Spin-polarized electrons in a Landau level at ν = 3/7 with V₁, V₃ and V₅ repulsion: bounds in the thermodynamic limit

Spin-polarized electrons are restricted to a Landau level of the infinite plane, at filling ν = 3/7. Pairs of relative angular momentum m have the energies V₁ = 1, V₃ = 1 and V₅ = 1, and the others none. The magnetic length is 1. Bound e, the least energy per particle of a translation-invariant state.

Bounds are rounded outwards (lower ones down, upper ones up). Gaps come from the printed numbers.

Uniform Hartree–Fock has e₀ = 2ν Σ V_m = 18/7. Fourier components b_G of the local filling add Σ b_G² U(G)/(2ν), where U = 4 Σ V_m L_m(G²) exp(−G²/2) = (12 − 36 G² + 26 G⁴ − (22/3) G⁶ + (5/6) G⁸ − (1/30) G¹⁰) exp(−G²/2). These periodic states (the crystals are triangular), averaged over translations, bound e from above. Each shows its first shells with |b_G| > 0.002, with U at the unrounded G, and r collects the other shells and the rounding.
Stripes of wave number 1, G ≈ 1.00, 2.00, 3.00: e₀ + (7/6)·[2·0.310²·(−2.750) + 2·0.069²·(−0.830) + 2·0.083²·(−0.587) + r] ≤ 1.922, with r ≈ −0.0128.
Electron crystal, G ≈ 1.76, 3.05, 3.53: e₀ + (7/6)·[6·0.196²·(−0.172) + 6·0.046²·(−0.551) + 6·0.013²·(−1.001) + r] ≤ 2.516, with r ≈ −0.0001.
Two-electron bubbles, G ≈ 1.25, 2.16, 2.49: e₀ + (7/6)·[6·0.178²·(−1.892) + 6·0.022²·(−1.318) + 6·0.051²·(−1.505) + r] ≤ 2.088, with r ≈ −0.028.
Three-electron bubbles, G ≈ 1.02, 1.76, 2.04: e₀ + (7/6)·[6·0.174²·(−2.755) + 6·0.030²·(−0.172) + 6·0.054²·(−0.952) + r] ≤ 1.916, with r ≈ −0.044.

The pair projector on m has the Fourier transform 4π L_m(q²) exp(−q²/2), with Laguerre's L_m. A positive-definite interaction costs at least its Hartree energy less its self-energy, which for that projector is ν − (−1)^m per particle. Pairs with even m don't occur, so their energies can be changed freely, and the others can be lowered. So use any pair energies w_m with w_m ≤ V_m for odd m and P(x) = Σ w_m L_m(x) ≥ 0 for x = q² ≥ 0. Then e ≥ −(4/7) Σ_even w_m + (10/7) Σ_odd w_m.
With w₀, …, w₄ = 1.87, 1, 0.75, 0.4, 0.2, Σ w_m L_m(x) = 4.22 − 4.5 x + 3.15 x²/2! − 1.2 x³/3! + 0.2 x⁴/4!. An exact root count shows P ≥ 0, with local minima of 0.0013 at q ≈ 1.53 and 0.0013 at q ≈ 3.11. So e ≥ (−4/7)·2.82 + (10/7)·1.4 ≥ 0.388.
With w₀, …, w₆ = 2.321, 1, 1.142, 1, 0.816, 0.461, 0.218, Σ w_m L_m(x) = 6.958 − 13.161 x + 16.918 x²/2! − 13.234 x³/3! + 6.391 x⁴/4! − 1.769 x⁵/5! + 0.218 x⁶/6!. An exact root count shows P ≥ 0, with local minima of 0.00063 at q ≈ 1.16, 0.0019 at q ≈ 2.65 and 1.1 at q ≈ 3.99. So e ≥ (−4/7)·4.497 + (10/7)·2.461 ≥ 0.946.

The table gives the best such bound, with w_m to six places, as more m are used, so its rows are separate certificates that can beat the more coarsely rounded working above. It also describes the dual optimum (uncertified): the rings where P = 0, which carry all its structure factor, and its pairs per particle in each channel, which would be 6/7 without correlations.
m ≤ | e ≥ | gap | first rings, q | pairs, m = 1, 3, … | time
0 | 0.000 | 293% | – | – | 8 ms
2 | 0.000 | 293% | – | – | 0.2 s
4 | 0.389 | 233% | 1.53, 3.11 | 0.39, 0 | 0.7 s
6 | 0.948 | 148% | 1.16, 2.65, 3.99 | 0.82, 0.13, 0 | 0.5 s
8 | 0.948 | 148% | 1.16, 2.65, 3.99 | 0.82, 0.12, 0, 3.25 | 0.7 s
12 | 0.972 | 144% | 1.16, 2.62, 3.78 | 0.81, 0.17, 0, 2.97 | 0.7 s
20 | 0.990 | 141% | 1.13, 2.63, 3.76 | 0.86, 0.13, 0, 2.73 | 0.6 s
32 | 0.999 | 140% | 1.13, 2.62, 3.79 | 0.86, 0.14, 0, 2.64 | 1 s
So 0.999 ≤ e ≤ 1.916, with the lower bound from the row m ≤ 32, whose own certificate isn't printed. Gaps are shares of e₀ − 1.916 ≈ 0.655, and include the trial state's error.

Other fillings, with m ≤ 20:
ν | e ≥ | e ≤ | best state tried
1/6 | 0.000 | 0.169 | electron crystal
1/4 | 0.052 | 0.665 | two-electron bubbles
1/3 | 0.426 | 1.248 | two-electron bubbles
2/5 | 0.795 | 1.705 | three-electron bubbles
1/2 | 1.484 | 2.427 | stripes of wave number 1